A Peierls distortion of the attractive Hubbard model on the chain at n = 1

Spin-½ electrons move on an infinite one-dimensional lattice with sites A and B in each cell. Each cell's bonds, with the far end's cell offset in brackets, are A–B, B–A(1). Each site has two bonds.

  H = −Σ_bonds t T_ij + Σ_sites (U/2) q_i²,

with T_ij = Σ_σ (c†_iσ c_jσ + h.c.) and q_i = n_i − 1. Here t = 1 and U = −3. There is n = 1 electron per site, and e is the ground-state energy per site. A static distortion multiplies t by 1 + u on A–B, and by 1 − u on B–A(1), at an elastic cost Ku² per site, with |u| ≤ 1. For which K does the minimum of Φ = e(u) + Ku² provably lie at u ≠ 0, and where?

Bounds on e, Φ and |u| are rounded outwards (lower ones down, upper ones up), and the limits on K down. Gaps come from the printed numbers.

Lower bounds come from Anderson's argument. In a symmetry-averaged state equivalent terms have equal means, so one cell of H has the same mean as any cluster operator h with the same total coefficient for each type of term. That mean is at least the lowest level of h over all particle numbers. All sites are equivalent. At u ≠ 0 only the symmetries that keep the distortion count, so some types split. The coefficients are optimized on the sites A0 B0 A1 B1, and then on A0 B0 A1 B1 A2 B2 A3 B3, there with T_ij and S_i·S_j allowed on further pairs (S_i the spin at i), in 6 s a point. Sites are named by position, so B1 is site B of cell 1. Upper bounds are from matrix-product states of bond dimension up to 56. The gap between the two is given relative to the energy 0.6899 that the undistorted trial state gains over uncorrelated sites, filled at random so as to minimize just the on-site terms. At u = 0 these have energy −1.5000.

At u = 0, with sites numbered from 1 as listed, the coefficients on four sites round to
  h = −(T_12 + T_34)/2 − T_23 − 0.31(q_1² + q_4²)/2 − 2.69(q_2² + q_3²)/2.
With 0, 1, 2, … electrons the lowest levels are about −3.00, −3.26, −4.38, −4.40, −4.629, −4.40, −4.38, −3.26, −3.00. The proved minimum gives e ≥ −4.6290/2 = −2.3145.

At u = 0.5, the coefficients on four sites round to
  h = −1.5(T_12 + T_34)/2 − 0.5 T_23 − 0.59(q_1² + q_4²)/2 − 2.41(q_2² + q_3²)/2.
The levels are about −3.00, −3.28, −4.17, −4.36, −4.977, −4.36, −4.17, −3.28, −3.00. The proved minimum gives e ≥ −4.9770/2 = −2.4885.

The table's other lower bounds, including all those on 8 sites, come from separate certificates that are not shown. Unless stated otherwise, what follows uses the better lower bound in each row.
u | lower bound, 4 sites | lower bound, 8 sites | upper bound | gap
0 | −2.3145 | −2.2151 | −2.1899 | 3.7%
0.1 | −2.3225 | −2.2308 | – | –
0.2 | −2.3456 | −2.2707 | −2.2642 | 0.94%
0.3 | −2.3822 | −2.3251 | −2.3219 | 0.46%
0.4 | −2.4305 | −2.3891 | −2.3876 | 0.22%
0.5 | −2.4885 | −2.4604 | −2.4597 | 0.10%
0.6 | −2.5549 | −2.5373 | −2.5370 | 0.043%
0.8 | −2.7089 | −2.7047 | −2.7046 | 0.014%
1 | −2.8861 | −2.8861 | – | –

The lattice distorts if some trial state has Φ below the lower bound at u = 0:
  u = 0.2: (−2.2151 + 2.2642)/0.2² proves it for K < 1.227
  u = 0.3: (−2.2151 + 2.3219)/0.3² proves it for K < 1.186
  u = 0.4: (−2.2151 + 2.3876)/0.4² proves it for K < 1.078
  u = 0.5: (−2.2151 + 2.4597)/0.5² proves it for K < 0.978
  u = 0.6: (−2.2151 + 2.5370)/0.6² proves it for K < 0.894
  u = 0.8: (−2.2151 + 2.7046)/0.8² proves it for K < 0.764
So u ≠ 0 for every K < 1.227. The bound from four sites would reach K < 0.618. If the trial energy at u = 0 were exact, the limit would be 1.857.

A symmetry reverses u, and e is concave in u since H is linear in it. So between grid points e lies above the chords of the lower bounds. At K = 0.98 the best trial state has Φ ≤ −2.3219 + 0.98 × 0.3² ≤ −2.2337.
range of u | slope of the chord | Φ is at least | verdict
0 to 0.1 | −0.157 | −2.2214 | excluded
0.1 to 0.2 | −0.399 | −2.2315 | excluded
0.2 to 0.3 | −0.544 | −2.2374 | possible
0.3 to 0.4 | −0.64 | −2.2376 | possible
0.4 to 0.5 | −0.713 | −2.2323 | excluded
0.5 to 0.6 | −0.769 | −2.2154 | excluded
0.6 to 0.8 | −0.837 | −2.1845 | excluded
0.8 to 1 | −0.907 | −2.0775 | excluded
Solving for the crossings, and rounding outwards, leaves 0.21 ≤ |u| ≤ 0.39.

At K = 0.68, u = 0.6 gives Φ ≤ −2.2922, which leaves 0.52 ≤ |u| ≤ 0.65. At K = 2, u = 0 gives Φ ≤ −2.1899, which leaves |u| ≤ 0.21. At K = 6, u = 0 gives Φ ≤ −2.1899, which leaves |u| ≤ 0.08.